Quantum bond vibrations in a C₁₆H₁₂²⁻ skeleton with one four-membered ring and two six-membered rings

In a Su–Schrieffer–Heeger model without Coulomb terms, 18 π electrons in all, each of spin ½, move on 16 carbon atoms, bonded along 1–2–3–4–5–6–1, 3–8–7–4, 7–9–10–11–12–13–14–15–16–11. The one-electron matrix h has −t on each of the 18 bonds, and each t is the coordinate of its own untruncated oscillator, with the potential (t − 1)²/κ and the quantum ω. In units of an unstrained bond's hopping, κ = 1 and ω = 0.1. Enclose the ground energy E, counted from the free oscillators' zero-point energy.

Bounds are rounded outwards (lower ones down, upper ones up), and both terms of a bond's energy are rounded so as to lower it. The tables' gaps come from the printed numbers.

At t = 1, det(x + h) = (x − 1)(x + 1)(x¹⁴ − 17x¹² + 110x¹⁰ − 344x⁸ + 547x⁶ − 420x⁴ + 125x² − 4). The occupied Hückel levels are −2.443, −2.134, −1.640, −1.363, −1.112, −1.000, −0.811, −0.190, 0.190, which give −21.006. A Lewis structure that doubles 1–2, 3–8, 4–7, 5–6, 9–10, 11–16, 12–13, at t = 2, gives E ≤ −7·3 = −21.

At any geometry the electrons' energy is at least −tr|X| + 2μ, with X = h − μ, and tr|X| ≤ tr(A + XA⁻¹X)/2 for every matrix A > 0. That is quadratic in the t's, so H lies above a set of softened harmonic oscillators. For μ = 0 and a diagonal A, each atom adds −A/2. A bond gains −ct², with c the mean of 1/A on its two atoms, and its ground energy is −c/(1 − κc) + (ω/2)(√(1 − κc) − 1).
A = 2.5, as in McClelland's bound, gives E ≥ −16·1.25 − 18(0.6667 + 0.0113) = −32.204. Better, take A = 2.4 on the twelve atoms with two bonds and 2.8 on the four atoms with three bonds:
eight bonds of type 2–2: c = 5/12, 1 − κc = 7/12, energy −0.7143 − 0.0119
eight bonds of type 2–3: c = 65/168, 1 − κc = 103/168, energy −0.6311 − 0.0109
two bonds of type 3–3: c = 5/14, 1 − κc = 9/14, energy −0.5556 − 0.01
So E ≥ −(12·2.4 + 4·2.8)/2 − 8·0.7262 − 8·0.642 − 2·0.5656 = −32.0768.

From above, relaxing the bonds to t = 1 + κp, with p the bond order, moves the levels to −3.71, −3.43, −2.66, −2.14, −1.86, −1.69, −1.34, −0.22, 0.22, at an elastic cost of 6.336. From the unrounded levels, that determinant gives E ≤ −27.321, and mixing in states with one phonon and one electron–hole pair gives E ≤ −27.404 (40 ms). The unrounded levels' HOMO–LUMO gap goes from 0.621 to 1.121. The tables give upper minus lower bound relative to the upper bound's gain over Hückel, here 6.398. The choice A = |X|, with μ at the Fermi level, makes the inequality exact at one geometry. At the relaxed one its diagonal is 2.20, 2.15, 2.39, 2.29, 2.20, 2.15, 2.29, 1.84, 2.19, 2.05, 2.51, 2.14, 2.24, 2.18, 2.24, 2.14. The first two rows are worked above, and the last bound is a separate certificate with a full matrix A.
A | E ≥ | gap
a number | −32.204 | 75%
by number of bonds | −32.0768 | 73%
|X| with every t ≈ 1.58 | no bound: the oscillators are unstable | undefined
|X| at the relaxed geometry | no bound: the oscillators are unstable | undefined
optimized (30 ms) | −27.718 | 4.9%

The optimized A leaves frequencies of 0.22 to 0.79 times ω. Against the determinant it loses 0.397, 5.4% of that in the potential's minimum and 94.6% in zero-point energy, while the phonon admixture gains 0.083. Uncertified:
bonds | Hückel p | relaxed t | mean t in the lower bound
1–2 | 0.69 | 1.71 | 1.69
1–6 | 0.60 | 1.58 | 1.58
2–3 | 0.57 | 1.54 | 1.55
3–4 | 0.39 | 1.36 | 1.37
3–8 | 0.55 | 1.60 | 1.56
4–5 | 0.63 | 1.65 | 1.64
4–7 | 0.41 | 1.40 | 1.38
5–6 | 0.66 | 1.66 | 1.65
7–8 | 0.41 | 1.37 | 1.41
7–9 | 0.62 | 1.62 | 1.59
9–10 | 0.66 | 1.69 | 1.68
10–11 | 0.50 | 1.46 | 1.47
11–12, 11–16 | 0.57 | 1.58 | 1.56
12–13, 15–16 | 0.69 | 1.69 | 1.69
13–14, 14–15 | 0.65 | 1.65 | 1.63

one change | range of relaxed t | E ≥, relaxed A | E ≥, optimized A | E ≤ | gap
ω = 0.03 | as above | unstable | −27.447 | −27.347 | 1.6%
ω = 0.3 | as above | unstable | −28.421 | −27.544 | 13%
ω = 0.5 | as above | unstable | −29.061 | −27.661 | 21%
ω = 1 | as above | unstable | −30.508 | −27.890 | 38%
κ = 0.1 | 1.04 to 1.07 | −21.686 | −21.686 | −21.648 | 5.9%
κ = 0.2 | 1.08 to 1.14 | −22.363 | −22.361 | −22.289 | 5.6%
κ = 0.3 | 1.12 to 1.21 | −23.038 | −23.035 | −22.930 | 5.5%
κ = 1.2 | 1.43 to 1.86 | unstable | −29.059 | −28.682 | 4.9%
κ = 1.5 | 1.52 to 2.09 | unstable | −31.091 | −30.598 | 5.1%